Random isotopes in a harmonic star lattice: the zero-point energy

Atoms of mass 1 on the infinite star lattice (the 3.12.12 tiling, whose triangles are joined by link bonds) have one displacement x each. A site has 2 triangle bonds and 1 link bond. A bond costs ½K(x_i − x_j)², with K = 2 (triangle) and 1 (link). Independently, with probability 1/2, each atom has its mass multiplied by 1/4.
Bound the quantum ground-state energy per atom, e, with ħ = 1.

Bounds and ranges, including those in percent, are rounded outwards (lower ends down, upper ends up). Gaps and other percentages come from the printed bounds.

Let ξ = 1 or 4 be the factor on an atom's inverse mass, so that ξ_k = ⟨ξᵏ⟩ = 5/2, 17/2, 65/2, 257/2, 1025/2. With D the force-constant matrix in mass-weighted coordinates, e = ½ tr √D per atom. This is 1.03076 to 1.03081 if every ξ = 1, and 2.06152 to 2.06161 if every ξ = 4. It is jointly concave in the ξ's and, as a trace norm, jointly convex in their square roots. By Jensen's inequality, the uniform crystal with ξ = 5/2 gives e ≤ 1.6299, and that with ξ = 9/4 = ⟨√ξ⟩² gives e ≥ 1.5461. The latter is also the energy of two pure domains, up to rounding.

At most μ₀ = 1 mode per atom can have ω > 0. The moments μ_k = tr Dᵏ per atom are sums over closed walks on the atoms. Staying has the weight 5/m, and stepping along a bond −K/m. Using one atom j times brings a factor ξ_j:
μ₁ = 5ξ₁ = 25/2
μ₂ = 25ξ₂ + 9ξ₁² = 1075/4
μ₃ = 125ξ₃ + 135ξ₁ξ₂ − 16ξ₁³ = 26725/4
μ₄ = 625ξ₄ + 900ξ₁ξ₃ + 483ξ₂² − 224ξ₁²ξ₂ = 705737/4
μ₅ = 3125ξ₅ + 5625ξ₁ξ₄ + 6450ξ₂ξ₃ − 800ξ₁²ξ₃ − 1120ξ₁ξ₂² − 80ξ₁³ξ₂ = 19259925/4

Now 2e sums ω over the modes, and μ_k sums ω²ᵏ. By Hölder's inequality, e ≤ ½√(μ₀μ₁) ≤ 1.7678 and e ≥ ½√(μ₁³/μ₂) ≥ 1.3479. Polynomials that are nonnegative for ω ≥ 0 and have no odd power beyond ω, summed over the modes, do better:
(ω − 2)²(ω − 5)²(ω² + 14ω + 59) = ω⁶ − 68ω⁴ + 2211ω² − 6860ω + 5900 ≥ 0, so 13720e ≤ 5900μ₀ + 2211μ₁ − 68μ₂ + μ₃, or e ≤ 1.5994.
ω(ω − 3)²(ω − 5)²(79ω³ + 1264ω² + 7201ω + 15360) = 79ω⁸ − 5597ω⁶ + 145549ω⁴ − 2066175ω² + 3456000ω ≥ 0, so 6912000e ≥ 2066175μ₁ − 145549μ₂ + 5597μ₃ − 79μ₄, or e ≥ 1.4709.

Such polynomials with n double roots need the moments up to μ_2n, and the best roots are Gauss nodes. The moments are exact, from an expansion in the fluctuations of ξ with the listed number of terms.
n | μ_2n/μ_(2n−1) | terms | e ≥ | e ≤ | gap/upper bound | seconds from n − 1 to n
2 | 26.4 | 98 | 1.4767 | 1.5993 | 7.7% | 0.002
3 | 27.9 | 378 | 1.5145 | 1.5732 | 3.7% | 0.003
4 | 28.6 | 1354 | 1.5295 | 1.5634 | 2.2% | 0.005
5 | 29.1 | 4702 | 1.5410 | 1.5599 | 1.2% | 0.01
6 | 29.4 | 16055 | 1.5467 | 1.5586 | 0.76% | 0.03
8 | 29.9 | 181290 | 1.5510 | 1.5568 | 0.37% | 0.5
10 | 30.2 | 2009989 | 1.5529 | 1.5563 | 0.22% | 8
In all, 1.5529 ≤ e ≤ 1.5563.

The random mixture lies 0.4% to 0.7% above two pure domains, so zero-point motion strictly favours demixing. At other probabilities, with n = 9:
probability | μ₁ | μ₂ | e ≥ | e ≤ | excess over domains
0.1 | 6.5 | 77.71 | 1.1340 | 1.1380 | 0.009% to 0.368%
0.25 | 8.75 | 146.3125 | 1.2915 | 1.2962 | 0.2% to 0.7%
0.75 | 16.25 | 401.3125 | 1.8086 | 1.8120 | 0.2% to 0.5%
0.9 | 18.5 | 485.71 | 1.96022 | 1.96269 | 0.08% to 0.22%